A rational local energy for a cosh-type well in four-dimensional hyperbolic space

(a) A particle in four-dimensional hyperbolic space of curvature −1 has H = −∇² + V with V = 9 cosh⁴r − 4 sech²r (ħ²/2m = 1), where r is the distance from a fixed point. E₀ is its lowest energy. Bound E₀ by Barta's inequality, with a polynomial factor in the positive function, and by a trial state.
(b) As in (a), with V = 9 cosh⁴r − 12 sech²r.
(c) As in (a), with V = 9 cosh⁴r − 60 sech²r.

Bounds are rounded outwards (lower ones down, upper ones up). Gaps and percentages come from the rounded numbers as printed.

(a) The ground state has no node, so work among radial states. Here ∇²ψ = ψ″ + 3ψ′ coth r, with weight sinh³r. Put y = sech²r ∈ (0, 1], so that y′ = −2y tanh r, tanh²r = 1 − y and V = 9/y² − 4y.

If ψ > 0 and U = Hψ/ψ, the energy of any gψ is ∫ψ²(g′² + Ug²) with the same weight, so E₀ ≥ inf U.

Take ψ = φ = sech⁷r. Then
  ψ′/φ = −7 tanh r
  ∇²ψ/φ = 28 − 56y
  U = 9/y² − 28 + 52y
  y²(U − 133/5) = 9 − 273y²/5 + 52y³ = (y − 7/10)²(91/5 + 52y) + 41/500 ≥ 0
so E₀ ≥ 133/5 = 26.6.

Take ψ = (1 − y/2)φ with φ = sech⁸r. Then
  ψ′/φ = (5y − 8) tanh r
  ∇²ψ/φ = 40 − 107y + 55y²
  U = (9/y² − 9/(2y) − 40 + 103y − 53y²)/(1 − y/2)
  y²(2 − y)(U − 83/3) = 18 − 9y − 406y²/3 + 701y³/3 − 106y⁴ = (y − 2/3)²[(1 − y)(41/3 + 106y) + 143/432] + (9025/432)(y − 214/285)² ≥ 0
so E₀ ≥ 83/3 > 27.66.

Upper bound, from the last function. Averaging over the normalized φ², ⟨yⁿ⁺¹⟩/⟨yⁿ⟩ = (2n + 13)/(2n + 17), so ⟨1/y²⟩ = 65/33, ⟨1/y⟩ = 15/11, ⟨y⟩ = 13/17, ⟨y²⟩ = 195/323 and ⟨y³⟩ = 65/133. Then
  norm = ⟨1 − y + y²/4⟩ = 1 − 13/17 + 195/1292 = 499/1292
  kinetic = ⟨64 − 144y + 105y² − 25y³⟩ = 64 − 1872/17 + 20475/323 − 1625/133 = 11428/2261
  potential = ⟨9/y² − 9/y + 9/4 − 4y + 4y² − y³⟩ = 195/11 − 135/11 + 9/4 − 52/17 + 780/323 − 65/133 = 653795/99484
and E₀ ≤ (11428/2261 + 653795/99484)/(499/1292) < 30.11.

So 27.66 ≤ E₀ ≤ 30.11, a gap of 10% of the zero-point energy (24.3). Numerically (uncertified) E₀ ≈ 29.267. On the same scale the lower bounds 26.60 and 27.66 miss it by 11% and 6.6%, and the upper by 3.5%.

(b) Put y = sech²r ∈ (0, 1], so that y′ = −2y tanh r, tanh²r = 1 − y and V = 9/y² − 12y.

Take ψ = φ = sech⁷r. Then
  ψ′/φ = −7 tanh r
  ∇²ψ/φ = 28 − 56y
  U = 9/y² − 28 + 44y
  y²(U − 167/8) = 9 − 391y²/8 + 44y³ = (y − 3/4)²(14 + 44y) + (25/8)(y − 3/5)² ≥ 0
so E₀ ≥ 167/8 > 20.87.

Take ψ = (1 − y/2)φ with φ = (sech r)^(17/2). Then
  ψ′/φ = (21y/4 − 17/2) tanh r
  ∇²ψ/φ = 187/4 − 961y/8 + 483y²/8
  U = (9/y² − 9/(2y) − 187/4 + 865y/8 − 435y²/8)/(1 − y/2)
  y²(2 − y)(U − 87/4) = 18 − 9y − 137y² + 238y³ − 435y⁴/4 = (y − 2/3)²[(1 − y)(63/4 + 435y/4) + 33/16] + (841/48)(y − 22/29)² ≥ 0
so E₀ ≥ 87/4 = 21.75.

Upper bound, from the last function. Averaging over the normalized φ², ⟨yⁿ⁺¹⟩/⟨yⁿ⟩ = (n + 7)/(n + 9), so ⟨1/y²⟩ = 28/15, ⟨1/y⟩ = 4/3, ⟨y⟩ = 7/9, ⟨y²⟩ = 28/45 and ⟨y³⟩ = 28/55. Then
  norm = ⟨1 − y + y²/4⟩ = 1 − 7/9 + 7/45 = 17/45
  kinetic = ⟨289/4 − 323y/2 + 1869y²/16 − 441y³/16⟩ = 289/4 − 2261/18 + 4361/60 − 3087/220 = 2095/396
  potential = ⟨9/y² − 9/y + 9/4 − 12y + 12y² − 3y³⟩ = 84/5 − 12 + 9/4 − 28/3 + 112/15 − 84/55 = 2413/660
and E₀ ≤ (2095/396 + 2413/660)/(17/45) = 521/22 < 23.69.

So 21.75 ≤ E₀ ≤ 23.69, a gap of 7.4% of the zero-point energy (26.2). Numerically (uncertified) E₀ ≈ 23.168. On the same scale the lower bounds 20.87 and 21.75 miss it by 8.8% and 5.4%, and the upper by 2.0%.

(c) Put y = sech²r ∈ (0, 1], so that y′ = −2y tanh r, tanh²r = 1 − y and V = 9/y² − 60y.

Take ψ = φ = sech⁹r. Then
  ψ′/φ = −9 tanh r
  ∇²ψ/φ = 54 − 90y
  U = 9/y² − 54 + 30y
  y²(U + 81/5) = 9 − 189y²/5 + 30y³ = (y − 5/6)²(61/5 + 30y) + (19/36 − y/2) ≥ 0
so E₀ ≥ −81/5 = −16.2.

Take ψ = (1 − 9y/20)φ with φ = (sech r)^(53/5). Then
  ψ′/φ = (567y/100 − 53/5) tanh r
  ∇²ψ/φ = 2014/25 − 22174y/125 + 9639y²/125
  U = (9/y² − 81/(20y) − 2014/25 + 14674y/125 − 6264y²/125)/(1 − 9y/20)
  y²(20 − 9y)(U + 382/25) = 180 − 81y − 6528y²/5 + 55258y³/25 − 25056y⁴/25 = (y − 3/4)²[(1 − y)(7382/25 + 25056y/25) + 583/25] + (63/80 − 153y/200) ≥ 0
so E₀ ≥ −382/25 = −15.28.

Upper bound. The mean energy of any trial state is at least E₀. The state ψ = (sech r)^a has ⟨yⁿ⁺¹⟩/⟨yⁿ⟩ = (2a + 2n − 3)/(2a + 2n + 1), and kinetic energy 4a²/(2a + 1). So ⟨H⟩ = 4a²/(2a + 1) + 9(2a − 1)(2a − 3)/((2a − 7)(2a − 5)) − 60(2a − 3)/(2a + 1), which has a minimum near a = 10.1, and a = 10 gives E₀ ≤ 400/21 + 969/65 − 340/7 = −19951/1365 < −14.61.

So −15.28 ≤ E₀ ≤ −14.61, a gap of 1.8% of the zero-point energy (36.3). Numerically (uncertified) E₀ ≈ −14.718. On the same scale the lower bounds −16.20 and −15.28 miss it by 4.1% and 1.5%, and the upper by 0.30%.